Two strictly correlated electrons in an exponential dot with an exponential core

In the continuous plane, two electrons have a density ρ that is the sum of a part ∝ exp(−2r), holding 1.2, and a part ∝ exp(−2r/3), holding 0.8. Pairs at distance d repel with w = 1/d. V is the least mean repulsion of any plan, a joint distribution of the two positions with density ρ.

Bounds on the repulsion are rounded outwards (lower ones down, upper ones up). Gaps come from the printed numbers.

The distance is at most r₁ + r₂, with equality on opposite sides of the centre. Its mean is therefore at most ∫rρ = 1.2·1 + 0.8·3 = 3.6, and as w is falling and convex, V ≥ w(∫rρ) ≥ 0.277. Placing the second electron at −r₁ gives V ≤ ∫ρ/(4r) ≤ 0.734. Convexity also makes it best to match small radii with large ones, since swapping partners brings two distances closer together whenever one pair has both larger radii. With N(r) the mean number within r, the optimal plan has N(r₁) = t and N(r₂) = 2 − t, for t uniform in (0, 1). The two radii meet at r = 1.22.

To bound its energy, cut t into K equal slices. Since w is convex, a pair's mean repulsion in a slice is at least w at its mean distance (Jensen), and at most the chord of w there, drawn across all distances that the positions' ranges allow (w at the least, if they are unbounded). For K = 5, with the chords from unrounded radii:
t | inner radius | outer radius | mean distance | repulsion ≥ | ≤
0 to 0.2 | 0 to 0.344 | 4.07 to ∞ | 0.216 + 5.95 | 0.162 | 0.246
0.2 to 0.4 | 0.344 to 0.547 | 2.72 to 4.07 | 0.4467 + 3.315 | 0.265 | 0.278
0.4 to 0.6 | 0.547 to 0.747 | 2.01 to 2.72 | 0.6460 + 2.333 | 0.335 | 0.344
0.6 to 0.8 | 0.747 to 0.966 | 1.55 to 2.01 | 0.8545 + 1.764 | 0.381 | 0.389
0.8 to 1 | 0.966 to 1.22 | 1.22 to 1.55 | 1.09 + 1.38 | 0.404 | 0.411

Averaging over the slices, with the last upper bound standing for V in gap/V:
K | V ≥ | V ≤ | gap/V | time
1 | 0.277 | 0.817 | 173% | <0.01 s
2 | 0.300 | 0.428 | 41% | <0.01 s
5 | 0.3094 | 0.3336 | 7.7% | <0.01 s
20 | 0.31237 | 0.31460 | 0.71% | 0.03 s
100 | 0.312625 | 0.312821 | 0.063% | 0.1 s
500 | 0.3126456 | 0.3126674 | 0.0070% | 0.7 s

The dual certificate is the Kantorovich potential u, with u′(r) = w′(r + f), where f is the partner's radius, and u(∞) = 0. Then u(r₁) + u(r₂) − w(d) is greatest on the plan, where it equals 0.649, so V = ∫ρu − 0.649. Uncertified values:
r | N(r) | f | w(r + f) | u(r) | u(f)
0.065 | 0.010 | 9.57 | 0.104 | 0.649 | 0.104
0.15 | 0.048 | 6.78 | 0.144 | 0.647 | 0.146
0.29 | 0.152 | 4.62 | 0.204 | 0.643 | 0.210
0.45 | 0.303 | 3.26 | 0.270 | 0.634 | 0.285
0.6 | 0.454 | 2.49 | 0.324 | 0.621 | 0.352
0.75 | 0.603 | 2.00 | 0.364 | 0.603 | 0.410
0.91 | 0.751 | 1.65 | 0.391 | 0.580 | 0.460
1.1 | 0.908 | 1.363 | 0.406 | 0.549 | 0.506
1.3 | 1.051 | 1.15 | 0.408 | 0.516 | 0.541
1.8 | 1.319 | 0.833 | 0.380 | 0.438 | 0.591
2.7 | 1.595 | 0.551 | 0.308 | 0.331 | 0.625
4.6 | 1.847 | 0.291 | 0.204 | 0.211 | 0.643